Three quarks of masses 1, 3 and 15 with a Coulomb strength of 0.6

In the 3D continuum (ħ = 1), with no exchange symmetry imposed, H = p₁²/2 + p₂²/6 + p₃²/30 + Σ (rᵢⱼ − 0.6/rᵢⱼ). Bound the lowest energy E at zero total momentum.

Final and intermediate bounds are rounded outwards (lower ones down, upper ones up), with their coefficients rounded in the safe direction. Gaps come from the printed numbers.

1. Sharing the kinetic energy. Each of these momenta is conjugate to its pair's separation, and is squared using p₁ + p₂ + p₃ = 0:
k₁₂ = 0.73p₁ − 0.27p₂, k₁₂² = 0.73p₁² + 0.27p₂² − 0.1971p₃²
k₁₃ = 5p₁/6 − p₃/6, k₁₃² = 5p₁²/6 − 5p₂²/36 + p₃²/6
k₂₃ = 2p₂/3 − p₃/3, k₂₃² = −2p₁²/9 + 2p₂²/3 + p₃²/3
The kinetic energy is at least 0.376k₁₂² + 0.314k₁₃² + 0.163k₂₃², term by term:
p₁²: 0.73·0.376 + (5/6)·0.314 − (2/9)·0.163 ≤ 1/2
p₂²: 0.27·0.376 − (5/36)·0.314 + (2/3)·0.163 ≤ 1/6
p₃²: −0.1971·0.376 + (1/6)·0.314 + (1/3)·0.163 ≤ 1/30

2. The pairs. H is at least the sum of three pair Hamiltonians, each its ak² plus its potential. If φu > 0 and Q = r(h − ε)(φu)/φ ≥ 0, then h ≥ ε, by Barta's inequality. The polynomial u is the series solution of Q = 0, cut off and rounded down.
As 0.376 ≥ 1/2.66, pair 12 is at least h/2.66, with h = −∇² − 1.596/r + 2.66r.
ε = 2.30, φ = exp(−3r): Q = −ru″ − (2 − 6r)u′ + (4.404 − 11.3r + 2.66r²)u.
Then u = 1 + 2.20r + 1.93r² + 0.788r³ gives Q ≥ 0.004 + 0.0088r + 0.00372r² + 1.697r³ − 3.771r⁴ + 2.096r⁵ ≥ 0, as 3.771² ≤ 4·1.697·2.096.
As 0.314 ≥ 1/3.19, pair 13 is at least h/3.19, with h = −∇² − 1.914/r + 3.19r.
ε = 2.17, φ = exp(−2.8r): Q = −ru″ − (2 − 5.6r)u′ + (3.686 − 10.01r + 3.19r²)u.
Then u = 1 + 1.843r + 1.184r² gives Q ≥ 0.000098r + 2.3665r² − 5.9727r³ + 3.7769r⁴ ≥ 0, as 5.9727² ≤ 4·2.3665·3.7769.
As 0.163 ≥ 1/6.14, pair 23 is at least h/6.14, with h = −∇² − 3.684/r + 6.14r.
ε = 0.44, φ = exp(−3.9r): Q = −ru″ − (2 − 7.8r)u′ + (4.116 − 15.65r + 6.14r²)u.
Then u = 1 + 2.058r + 1.478r² gives Q ≥ 0.005128r + 3.0725r² − 10.495r³ + 9.0749r⁴ ≥ 0, as 10.495² ≤ 4·3.0725·9.0749.
So E ≥ 2.30/2.66 + 2.17/3.19 + 0.44/6.14 ≥ 1.616.

3. A Gaussian. Take ψ = exp(−(r₁₂² + 2r₁₃² + 5r₂₃²)/2), and read its coefficients as conductances, with Laplacian
L = [3, −1, −2; −1, 6, −5; −2, −5, 7].
With node 3 grounded, its inverse is [6, 1; 1, 3]/17.
The resistances Rᵢⱼ are 7 (12), 6 (13) and 3 (23), over 17. Each component of rᵢⱼ has the variance Rᵢⱼ/2, so ⟨r⟩ = 2√(R/π) and ⟨1/r⟩ = 2/√(πR), while ⟨pᵢ²⟩ = 3Lᵢᵢ/2. The kinetic energy is (3/4)(3 + 6/3 + 7/15) = 4.1, Σ⟨1/r⟩ = 2√(17/π)·(1/√7 + 1/√6 + 1/√3) ≥ 6.3438, and Σ⟨r⟩ = 2(√7 + √6 + √3)/√(17π) ≤ 1.8685.

4. The upper bound. Stretching that state by t gives ⟨H⟩ ≤ 4.1/t² + 1.8685t − 3.8062/t. At t = 1.23, E ≤ 1.914.

Result: 1.616 ≤ E ≤ 1.914. The gap is 11.0% of the trial state's kinetic energy, 4.1/1.23² ≈ 2.71. Exact pair levels, which guided each ε, would give 1.714, and a basis of Gaussians gives 1.770 (both uncertified).

Second case. With no exchange symmetry imposed, H = p₁²/2 + p₂²/6 + p₃²/30 + Σ (rᵢⱼ − 1/rᵢⱼ).

1. Sharing the kinetic energy.
k₁₂ = 3p₁/4 − p₂/4, k₁₂² = 3p₁²/4 + p₂²/4 − 3p₃²/16
k₁₃ = 7p₁/8 − p₃/8, k₁₃² = 7p₁²/8 − 7p₂²/64 + p₃²/8
k₂₃ = 2p₂/3 − p₃/3, k₂₃² = −2p₁²/9 + 2p₂²/3 + p₃²/3
The kinetic energy is at least 0.344k₁₂² + 0.32k₁₃² + 0.173k₂₃², term by term:
p₁²: (3/4)·0.344 + (7/8)·0.32 − (2/9)·0.173 ≤ 1/2
p₂²: (1/4)·0.344 − (7/64)·0.32 + (2/3)·0.173 ≤ 1/6
p₃²: −(3/16)·0.344 + (1/8)·0.32 + (1/3)·0.173 ≤ 1/30

2. The pairs.
As 0.344 ≥ 1/2.91, pair 12 is at least h/2.91, with h = −∇² − 2.91/r + 2.91r.
ε = 0.19, φ = exp(−3r): Q = −ru″ − (2 − 6r)u′ + (3.09 − 9.19r + 2.91r²)u.
Then u = 1 + 1.545r + 0.8090r² gives Q ≥ 0.00005r + 0.91926r² − 2.9388r³ + 2.3541r⁴ ≥ 0, as 2.9388² ≤ 4·0.91926·2.3541.
As 0.32 ≥ 1/3.13, pair 13 is at least h/3.13, with h = −∇² − 3.13/r + 3.13r.
ε = −0.10, φ = exp(−3.2r): Q = −ru″ − (2 − 6.4r)u′ + (3.27 − 10.14r + 3.13r²)u.
Then u = 1 + 1.63r + 0.937r² gives Q ≥ 0.01 + 0.0001r + 1.659r² − 4.400r³ + 2.932r⁴ ≥ 0, as 4.400² ≤ 4·1.659·2.932.
As 0.173 ≥ 1/5.79, pair 23 is at least h/5.79, with h = −∇² − 5.79/r + 5.79r.
ε = −5.72, φ = exp(−4.6r): Q = −ru″ − (2 − 9.2r)u′ + (3.41 − 15.44r + 5.79r²)u.
Then u = 1 + 1.705r + 1.010r² gives Q ≥ 0.00005r + 1.4929r² − 5.7225r³ + 5.8479r⁴ ≥ 0, as 5.7225² ≤ 4·1.4929·5.8479.
So E ≥ 0.19/2.91 − 0.10/3.13 − 5.72/5.79 ≥ −0.955.

3. A Gaussian. Take ψ = exp(−(r₁₂² + 2r₁₃² + 6r₂₃²)/2), and read its coefficients as conductances, with Laplacian
L = [3, −1, −2; −1, 7, −6; −2, −6, 8].
With node 3 grounded, its inverse is [7, 1; 1, 3]/20.
The resistances Rᵢⱼ are 8 (12), 7 (13) and 3 (23), over 20. The kinetic energy is (3/4)(3 + 7/3 + 8/15) = 4.4, Σ⟨1/r⟩ = 2√(20/π)·(1/√8 + 1/√7 + 1/√3) ≥ 6.6048, and Σ⟨r⟩ = 2(√8 + √7 + √3)/√(20π) ≤ 1.8183.

4. The upper bound. Stretching that state by t gives ⟨H⟩ ≤ 4.4/t² + 1.8183t − 6.6048/t. At t = 1.03, E ≤ −0.392.

Result: −0.955 ≤ E ≤ −0.392. The gap is 13.6% of the trial state's kinetic energy, 4.4/1.03² ≈ 4.15. Exact pair levels would give −0.872, and a basis of Gaussians gives −0.747 (both uncertified).